The saturation field of a Heisenberg magnet on an infinite decorated chain of three sites per cell

Site i has spin sᵢ and spin vector Sᵢ (ħ = 1). H is the sum of h over all shifts of the site numbers by multiples of 3. When −BΣᵢ Sᵢᶻ is added, the fully polarized state is a ground state exactly when B ≥ B*. Enclose B* for
  (a) h = S₁·S₂ + S₁·S₃ + S₁·S₅ + S₂·S₄ + S₃·S₅ + S₃·S₆, with all spins 3/2
  (b) h = 2S₁·S₂ + S₁·S₃ + 2S₁·S₅ + 2S₂·S₄ + S₃·S₅ + S₃·S₆, with spin 3/2 on site 1; 1 on sites 2 and 3
  (c) h = S₁·S₂ + S₁·S₃ + S₁·S₅ + S₂·S₄ + S₃·S₅ + S₃·S₆, with spin 2 on site 1; 1 on sites 2 and 3
  (d) h = 3S₁·S₂ + 4S₁·S₃ + 4S₁·S₅ + 4S₂·S₄ + S₃·S₅ + 3S₃·S₆, with spin 1 on site 1; 1/2 on sites 2 and 3

Bounds are rounded outwards (lower ones down, upper ones up). Percentages come from the rounded numbers as printed.

(a) Put nᵢ = sᵢ − Sᵢᶻ ≥ 0 and let J be the couplings. Counted from the polarized state, the energy is Σ Jnᵢnⱼ + Σ (B − Σⱼ Jsⱼ)nᵢ plus the transverse exchange. With |A|² = A†A, that exchange is the cross part of W/2, where
  W = |S₁⁺ + S₂⁺|² + |S₂⁺ + S₄⁺|² + |S₃⁺ + S₆⁺|² + |S₁⁺ + S₃⁺ + S₅⁺|² + translates.
The rest of W is Σ κᵢSᵢ⁻Sᵢ⁺, and Sᵢ⁻Sᵢ⁺ = nᵢ(2sᵢ + 1 − nᵢ) ≤ 2sᵢnᵢ. Both W and Σ Jnᵢnⱼ are nonnegative and can be dropped. So no number of flips lowers the energy once B ≥ Σⱼ Jsⱼ + κᵢsᵢ at every site:
site | Σⱼ Jsⱼ | κᵢ | field
1 | 6 | 1 + 1 + 1 = 3 | 21/2
2 | 6 | 1 + 1 + 1 = 3 | 21/2
3 | 6 | 1 + 1 + 1 = 3 | 21/2
So B* ≤ 21/2.

One magnon, made by Σ uᵢSᵢ⁻, lowers the energy if B < Σ Jsᵢsⱼ(uᵢ − uⱼ)²/Σ sᵢuᵢ². With u = (1, −1, 0) in every cell,
  B* ≥ [(27/4)·2² + (9/2)·1²]/[3·1²] = 21/2 = 10.5. The bounds meet, so B* = 21/2 = 10.5.

(b) Now
  W = 2|S₁⁺ + S₂⁺|² + |S₁⁺ + S₅⁺|² + 2|S₂⁺ + S₄⁺|² + |S₃⁺ + S₆⁺|² + |S₁⁺ + S₃⁺ + S₅⁺|² + translates.
It is enough that B reach these fields:
site | Σⱼ Jsⱼ | κᵢ | field
1 | 7 | 2 + 1 + 2 + 1 = 6 | 16
2 | 10 | 2 + 1 + 2 + 1 = 6 | 16
3 | 9/2 | 1 + 1 + 1 = 3 | 15/2
So B* ≤ 16.

With u = (−2, 3, 0) in every cell,
  B* ≥ [9·5² + (3/2)·2² + 3²]/[(3/2)·2² + 3²] = 16. The bounds meet, so B* = 16.

(c) Now
  W = |S₁⁺ + S₂⁺|² + |S₂⁺ + S₄⁺|² + |S₃⁺ + S₆⁺|² + |S₁⁺ + S₃⁺ + S₅⁺|² + translates.
It is enough that B reach these fields:
site | Σⱼ Jsⱼ | κᵢ | field
1 | 4 | 1 + 1 + 1 = 3 | 10
2 | 7 | 1 + 1 + 1 = 3 | 10
3 | 5 | 1 + 1 + 1 = 3 | 8
So B* ≤ 10.

With u = (−1, 2, 0) in every cell,
  B* ≥ [6·3² + 2·1² + 2²]/[2·1² + 2²] = 10. The bounds meet, so B* = 10.

(d) Now
  W = (8/5)|S₁⁺ + S₂⁺|² + (7/60)|3S₁⁺ + 4S₂⁺|² + (3/4)|S₁⁺ + 4S₃⁺|² + 3|S₁⁺ + S₅⁺|² + (1/3)|4S₂⁺ + 3S₄⁺|² + 3|S₃⁺ + S₆⁺|² + |S₁⁺ + S₃⁺ + S₅⁺|² + translates.
It is enough that B reach these fields:
site | Σⱼ Jsⱼ | κᵢ | field
1 | 15/2 | 8/5 + 21/20 + 3/4 + 3 + 3 + 1 = 52/5 | 179/10
2 | 23/2 | 8/5 + 28/15 + 3 + 16/3 + 1 = 64/5 | 179/10
3 | 15/2 | 12 + 3 + 3 + 1 = 19 | 17
So B* ≤ 179/10.

With u = (−4, 7, 1) in every cell,
  B* ≥ [(11/2)·11² + 2·5² + (1/4)·6²]/[4² + (1/2)·7² + (1/2)·1²] = 1449/82 ≥ 17.6707.

Hence 17.6707 ≤ B* ≤ 17.9, a gap of 1.3% of the lower bound.